The order of the low levels of F₂¹⁶⁺ at R = 0.25 bohr

Two electrons move in the continuum around fixed nuclei: F(1) and F(2) are a distance R apart, where R = 0.25. In atomic units Ĥ = h₁ + h₂ + 1/r₁₂, with h = −∇²/2 − 9/r_F(1) − 9/r_F(2). Energies omit the nuclear repulsion, 81/0.25 = 324. The point group is D∞h, of whose rotations about the z axis only multiples of 45° are used to sort the states. Levels are numbered 1¹Σg⁺, 2¹Σg⁺, … in each sector. How much of their order can be proved?

Bounds are rounded outwards (lower ones down, upper ones up). Gaps come from the printed numbers.

The states of h below −13 are counted by the eigenvalues above 1 of its Birman–Schwinger kernel. Expanding that in 1300 Sturmians, with a bound on the rest, shows that eigenvalue number 15 is at most 0.927, so there are only 14: 4×σg + 2×σu + 2×πu + πg + δg. Gaussian orbitals |i⟩ approximate those, and σu + 2×σg + πg + πu more allow for correlation. Bounds on their residuals prove h ≥ Σ eᵢ|i⟩⟨i| − 13(1 − P), where P projects on all 21. These are the main ones used below, with their radius about the centre of charge and their e:

orbital | √⟨r²⟩ | e
1σg | 0.183 | −84.600
1σu | 0.245 | −55.253
1πu | 0.368 | −33.829
2σg | 0.513 | −28.264
2σu | 0.66 | −20.735
3σg | 0.57 | −19.448
1πg | 0.61 | −18.432
1δg | 0.66 | −17.062
2πu | 0.84 | −15.991

Without repulsion a configuration has its bare energy, the sum of its e. A state with an electron outside P is only known to lie above −84.600 − 13 = −97.600, a ceiling on every bound from these orbitals. Bazley's projection restores part of the repulsion: by Cauchy–Schwarz, 1/r₁₂ is at least the operator that is (Q r₁₂ Q)⁻¹ on a set Q of configurations and 0 elsewhere, so that replacement lowers every level. Here Q holds all 441 products, and the true Ĥ in the same space gives upper bounds (16 s). Each gap is relative to the level's distance below the one-electron ion at −84.596.

level | leading configuration (uncertified) | its bare energy | lower | upper | gap
1¹Σg⁺ | (1σg)² over 99% | −84.600 − 84.600 = −169.200 | −164.102 | −163.687 | 0.52%
1³Σu⁺ | 1σg 1σu over 99% | −84.600 − 55.253 = −139.853 | −136.517 | −136.438 | 0.15%
1¹Σu⁺ | 1σg 1σu over 99% | −84.600 − 55.253 = −139.853 | −134.394 | −133.770 | 1.3%
1³Πu | 1σg 1πu over 99% | −84.600 − 33.829 = −118.429 | −115.603 | −115.515 | 0.28%
1¹Πu | 1σg 1πu over 99% | −84.600 − 33.829 = −118.429 | −115.150 | −114.891 | 0.85%
1³Σg⁺ | 1σg 2σg over 99% | −84.600 − 28.264 = −112.864 | −110.661 | −110.623 | 0.15%
2¹Σg⁺ | 1σg 2σg over 99% | −84.600 − 28.264 = −112.864 | −110.353 | −110.205 | 0.58%
3¹Σg⁺ | (1σu)² 98% | −55.253 − 55.253 = −110.506 | −106.445 | −106.021 | 2.0%
2³Σu⁺ | 1σg 2σu over 99% | −84.600 − 20.735 = −105.335 | −103.542 | −103.458 | 0.45%
2¹Σu⁺ | 1σg 2σu over 99% | −84.600 − 20.735 = −105.335 | −103.371 | −103.192 | 0.96%
2³Σg⁺ | 1σg 3σg over 99% | −84.600 − 19.448 = −104.048 | −102.025 | −101.870 | 0.90%
4¹Σg⁺ | 1σg 3σg 98% | −84.600 − 19.448 = −104.048 | −101.919 | −101.676 | 1.4%
1³Πg | 1σg 1πg over 99% | −84.600 − 18.432 = −103.032 | −101.155 | −101.034 | 0.74%
1¹Πg | 1σg 1πg over 99% | −84.600 − 18.432 = −103.032 | −101.122 | −100.979 | 0.87%
1³Δg | 1σg 1δg over 99% | −84.600 − 17.062 = −101.662 | −100.102 | −99.848 | 1.7%
1¹Δg | 1σg 1δg over 99% | −84.600 − 17.062 = −101.662 | −100.097 | −99.820 | 1.8%
2³Πu | 1σg 2πu over 99% | −84.600 − 15.991 = −100.591 | −99.110 | −99.042 | 0.47%
2¹Πu | 1σg 2πu over 99% | −84.600 − 15.991 = −100.591 | −99.003 | −98.875 | 0.90%

The same calculation puts every other level at −97.600 or above, so exactly 6·1 + 4·2 + 4·3 + 4·6 = 50 states lie lower, counting each level's spin and spatial degeneracy. The proved order is 1¹Σg⁺ < 1³Σu⁺ < 1¹Σu⁺ < 1³Πu < 1¹Πu < 1³Σg⁺ < 2¹Σg⁺ < 3¹Σg⁺ < 2³Σu⁺ < 2¹Σu⁺ < {2³Σg⁺, 4¹Σg⁺} < {1³Πg, 1¹Πg} < {1³Δg, 1¹Δg} < 2³Πu < 2¹Πu, with overlapping enclosures in braces.

Separate Temple–Lehmann bounds with correlated Gaussians narrow 1¹Σg⁺ to [−163.6972827, −163.6972261], 1³Σu⁺ to [−136.4412619, −136.4411717] and 1¹Σu⁺ to [−133.792764, −133.792557].

Where one configuration makes up at least half of both a triplet and a singlet of the same symmetry, the best of these enclosures test Hund's rule. The means are those of the pure configuration in each spin:

configuration | levels | ⟨r₁₂⟩ | ⟨1/r₁₂⟩ | singlet − triplet | lower level
1σg 1σu | 1³Σu⁺, 1¹Σu⁺ | 0.335, 0.221 | 3.43, 6.21 | [2.6484077, 2.6487049] | triplet
1σg 1πu | 1³Πu, 1¹Πu | 0.400, 0.359 | 2.94, 3.63 | [0.365, 0.712] | triplet
1σg 2σg | 1³Σg⁺, 2¹Σg⁺ | 0.512, 0.503 | 2.26, 2.72 | [0.270, 0.456] | triplet
1σg 2σu | 2³Σu⁺, 2¹Σu⁺ | 0.639, 0.636 | 1.88, 2.14 | [0.087, 0.350] | triplet
1σg 3σg | 2³Σg⁺, 4¹Σg⁺ | 0.551, 0.547 | 2.19, 2.33 | [−0.049, 0.349] | undecided
1σg 1πg | 1³Πg, 1¹Πg | 0.592, 0.590 | 2.01, 2.09 | [−0.088, 0.176] | undecided
1σg 1δg | 1³Δg, 1¹Δg | 0.645, 0.645 | 1.81, 1.84 | [−0.249, 0.282] | undecided
1σg 2πu | 2³Πu, 2¹Πu | 0.808, 0.802 | 1.54, 1.71 | [0.039, 0.235] | triplet